The curvature of the energy in N for hard-core bosons on a wheel with seven spokes

The bonds ⟨ij⟩ are 1–2, 1–7, 1–8, 2–3, 2–8, 3–4, 3–8, 4–5, 4–8, 5–6, 5–8, 6–7, 6–8, 7–8. N bosons, at most one to a site, have H = Σ [V nᵢnⱼ − t(bᵢ†bⱼ + bⱼ†bᵢ)]. With E(N) the lowest eigenvalue, is G = E(N + 1) + E(N − 1) − 2E(N) positive?
  (a) N = 5; t = 1; V = −4
  (b) N = 5; t = 3; V = −1 on 1–2, 1–7, 2–3, 3–4, 4–5, 5–6, 6–7 and 3 elsewhere

Bounds are rounded outwards (lower ones down, upper ones up). Percentages come from the rounded numbers as printed.

(a) Take N = 4. No off-diagonal element is positive, so by Perron–Frobenius some ground state is nonnegative and has every symmetry. Up to the site permutations (1 2 3 4 5 6 7) and (1 2)(3 7)(4 6), the amplitudes (with their weights) are ψ₁ on 11110000 (7), ψ₂ on 11101000 (14), ψ₃ on 11100001 (7), ψ₄ on 11011000 (7), ψ₅ on 11010100 (7), ψ₆ on 11010001 (14), ψ₇ on 11001001 (7), ψ₈ on 10101001 (7). The weight w counts the configurations that share an amplitude. H is symmetric for the squared norm Σ wψ², and ⟨H⟩ = Σ wψ(Hψ)/Σ wψ². On the amplitudes, H acts as
  (Hψ)₁ = −12ψ₁ − 2ψ₂ − 2ψ₃ − 2ψ₆
  (Hψ)₂ = −ψ₁ − 9ψ₂ − ψ₃ − ψ₄ − ψ₅ − ψ₆ − ψ₇ − ψ₈
  (Hψ)₃ = −2ψ₁ − 2ψ₂ − 20ψ₃ − 2ψ₆
  (Hψ)₄ = −2ψ₂ − 8ψ₄ − 2ψ₅ − 2ψ₆ − 2ψ₇
  (Hψ)₅ = −2ψ₂ − 2ψ₄ − 6ψ₅ − 2ψ₆ − 2ψ₈
  (Hψ)₆ = −ψ₁ − ψ₂ − ψ₃ − ψ₄ − ψ₅ − 17ψ₆ − ψ₇ − ψ₈
  (Hψ)₇ = −2ψ₂ − 2ψ₄ − 2ψ₆ − 16ψ₇ − 2ψ₈
  (Hψ)₈ = −2ψ₂ − 2ψ₅ − 2ψ₆ − 2ψ₇ − 14ψ₈
For any positive ψ, the lowest level is a weighted average of the entry-by-entry ratios Hψ/ψ, as the overlap of ψ with that nonnegative ground state shows. So the least ratio is a lower bound (Barta), while ⟨H⟩ is an upper bound. ψ = (11, 7, 31, 6, 5, 16, 13, 10) gives Hψ = (−240, −155, −688, −130, −108, −355, −286, −222), with ratios of about −21.82, −22.14, −22.19, −21.67, −21.6, −22.19, −22, −22.2. The least gives E(4) ≥ −111/5 = −22.2, and ⟨H⟩ = (−18480 − 15190 − 149296 − 5460 − 3780 − 79520 − 26026 − 15540)/(847 + 686 + 6727 + 252 + 175 + 3584 + 1183 + 700) ≤ −22.1345.

Take N = 5. The amplitudes (with their weights) are ψ₁ on 11111000 (7), ψ₂ on 11110100 (7), ψ₃ on 11110001 (7), ψ₄ on 11101100 (7), ψ₅ on 11101001 (14), ψ₆ on 11011001 (7), ψ₇ on 11010101 (7). Now
  (Hψ)₁ = −16ψ₁ − 2ψ₂ − 2ψ₃ − 2ψ₅ − ψ₆
  (Hψ)₂ = −2ψ₁ − 12ψ₂ − ψ₃ − 2ψ₄ − 2ψ₅ − 2ψ₇
  (Hψ)₃ = −2ψ₁ − ψ₂ − 28ψ₃ − 2ψ₅
  (Hψ)₄ = −2ψ₂ − 14ψ₄ − 2ψ₅ − 2ψ₆ − ψ₇
  (Hψ)₅ = −ψ₁ − ψ₂ − ψ₃ − ψ₄ − 25ψ₅ − ψ₆ − ψ₇
  (Hψ)₆ = −ψ₁ − 2ψ₄ − 2ψ₅ − 24ψ₆ − 2ψ₇
  (Hψ)₇ = −2ψ₂ − ψ₄ − 2ψ₅ − 2ψ₆ − 22ψ₇
ψ = (11, 8, 39, 7, 20, 16, 13) gives Hψ = (−326, −237, −1162, −199, −594, −475, −381), with ratios of about −29.64, −29.625, −29.79, −28.43, −29.7, −29.69, −29.31. The least gives E(5) ≥ −1162/39 ≥ −29.7949, and ⟨H⟩ = (−25102 − 13272 − 317226 − 9751 − 166320 − 53200 − 34671)/(847 + 448 + 10647 + 343 + 5600 + 1792 + 1183) = −297/10 = −29.7.

Take N = 6. The amplitudes (with their weights) are ψ₁ on 11111100 (7), ψ₂ on 11111001 (7), ψ₃ on 11110101 (7), ψ₄ on 11101101 (7). Now
  (Hψ)₁ = −22ψ₁ − 2ψ₂ − 2ψ₃ − 2ψ₄
  (Hψ)₂ = −2ψ₁ − 36ψ₂ − 2ψ₃
  (Hψ)₃ = −2ψ₁ − 2ψ₂ − 32ψ₃ − 2ψ₄
  (Hψ)₄ = −2ψ₁ − 2ψ₃ − 34ψ₄
ψ = (7, 26, 16, 13) gives Hψ = (−264, −982, −604, −488), with ratios of about −37.71, −37.77, −37.75, −37.54. The least gives E(6) ≥ −491/13 ≥ −37.7693, and ⟨H⟩ = (−12936 − 178724 − 67648 − 44408)/(343 + 4732 + 1792 + 1183) ≤ −37.7286.

Hence G ≥ −37.7693 − 22.2 − 2·(−29.7) = −0.5693 and G ≤ −37.7286 − 22.1345 − 2·(−29.7949) = −0.2733, a range of 65% of the uncertified numerical value −0.454. So G < 0, and N = 5 minimizes E − μN at no chemical potential μ.

(b) Take N = 4. Up to the site permutations (1 2 3 4 5 6 7) and (1 2)(3 7)(4 6), the amplitudes (with their weights) are ψ₁ on 11110000 (7), ψ₂ on 11101000 (14), ψ₃ on 11100001 (7), ψ₄ on 11011000 (7), ψ₅ on 11010100 (7), ψ₆ on 11010001 (14), ψ₇ on 11001001 (7), ψ₈ on 10101001 (7). Now
  (Hψ)₁ = −3ψ₁ − 6ψ₂ − 6ψ₃ − 6ψ₆
  (Hψ)₂ = −3ψ₁ − 5ψ₂ − 3ψ₃ − 3ψ₄ − 3ψ₅ − 3ψ₆ − 3ψ₇ − 3ψ₈
  (Hψ)₃ = −6ψ₁ − 6ψ₂ + 7ψ₃ − 6ψ₆
  (Hψ)₄ = −6ψ₂ − 2ψ₄ − 6ψ₅ − 6ψ₆ − 6ψ₇
  (Hψ)₅ = −6ψ₂ − 6ψ₄ − 7ψ₅ − 6ψ₆ − 6ψ₈
  (Hψ)₆ = −3ψ₁ − 3ψ₂ − 3ψ₃ − 3ψ₄ − 3ψ₅ + 5ψ₆ − 3ψ₇ − 3ψ₈
  (Hψ)₇ = −6ψ₂ − 6ψ₄ − 6ψ₆ + 8ψ₇ − 6ψ₈
  (Hψ)₈ = −6ψ₂ − 6ψ₅ − 6ψ₆ − 6ψ₇ + 3ψ₈
ψ = (19, 28, 14, 31, 39, 19, 20, 25) gives Hψ = (−423, −641, −298, −698, −891, −433, −458, −561), with ratios of about −22.26, −22.89, −21.29, −22.52, −22.85, −22.79, −22.9, −22.44. The least gives E(4) ≥ −229/10 = −22.9, and ⟨H⟩ = (−56259 − 251272 − 29204 − 151466 − 243243 − 115178 − 64120 − 98175)/(2527 + 10976 + 1372 + 6727 + 10647 + 5054 + 2800 + 4375) ≤ −22.6835.

Take N = 5. The amplitudes (with their weights) are ψ₁ on 11111000 (7), ψ₂ on 11110100 (7), ψ₃ on 11110001 (7), ψ₄ on 11101100 (7), ψ₅ on 11101001 (14), ψ₆ on 11011001 (7), ψ₇ on 11010101 (7). Now
  (Hψ)₁ = −4ψ₁ − 6ψ₂ − 6ψ₃ − 6ψ₅ − 3ψ₆
  (Hψ)₂ = −6ψ₁ − 3ψ₂ − 3ψ₃ − 6ψ₄ − 6ψ₅ − 6ψ₇
  (Hψ)₃ = −6ψ₁ − 3ψ₂ + 9ψ₃ − 6ψ₅
  (Hψ)₄ = −6ψ₂ − 9ψ₄ − 6ψ₅ − 6ψ₆ − 3ψ₇
  (Hψ)₅ = −3ψ₁ − 3ψ₂ − 3ψ₃ − 3ψ₄ + 7ψ₅ − 3ψ₆ − 3ψ₇
  (Hψ)₆ = −3ψ₁ − 6ψ₄ − 6ψ₅ + 10ψ₆ − 6ψ₇
  (Hψ)₇ = −6ψ₂ − 3ψ₄ − 6ψ₅ − 6ψ₆ + 5ψ₇
ψ = (24, 33, 12, 36, 15, 16, 19) gives Hψ = (−504, −699, −225, −765, −315, −332, −397), with ratios of about −21, −21.18, −18.75, −21.25, −21, −20.75, −20.89. The least gives E(5) ≥ −85/4 = −21.25, and ⟨H⟩ = (−84672 − 161469 − 18900 − 192780 − 66150 − 37184 − 52801)/(4032 + 7623 + 1008 + 9072 + 3150 + 1792 + 2527) ≤ −21.0230.

Take N = 6. The amplitudes (with their weights) are ψ₁ on 11111100 (7), ψ₂ on 11111001 (7), ψ₃ on 11110101 (7), ψ₄ on 11101101 (7). Now
  (Hψ)₁ = −11ψ₁ − 6ψ₂ − 6ψ₃ − 6ψ₄
  (Hψ)₂ = −6ψ₁ + 11ψ₂ − 6ψ₃
  (Hψ)₃ = −6ψ₁ − 6ψ₂ + 12ψ₃ − 6ψ₄
  (Hψ)₄ = −6ψ₁ − 6ψ₃ + 6ψ₄
ψ = (17, 5, 6, 6) gives Hψ = (−289, −83, −96, −102), with ratios −17, −16.6, −16, −17. The least gives E(6) ≥ −17, and ⟨H⟩ = (−34391 − 2905 − 4032 − 4284)/(2023 + 175 + 252 + 252) = −3258/193 ≤ −16.8808.

Hence G ≥ −17 − 22.9 − 2·(−21.023) = 2.146 and G ≤ −16.8808 − 22.6835 − 2·(−21.25) = 2.9357, a range of 32% of the numerical value 2.491. So G > 0, and at any chemical potential μ strictly between 1.877 and 4.023, E − μN is lower at N = 5 than at 4 or 6.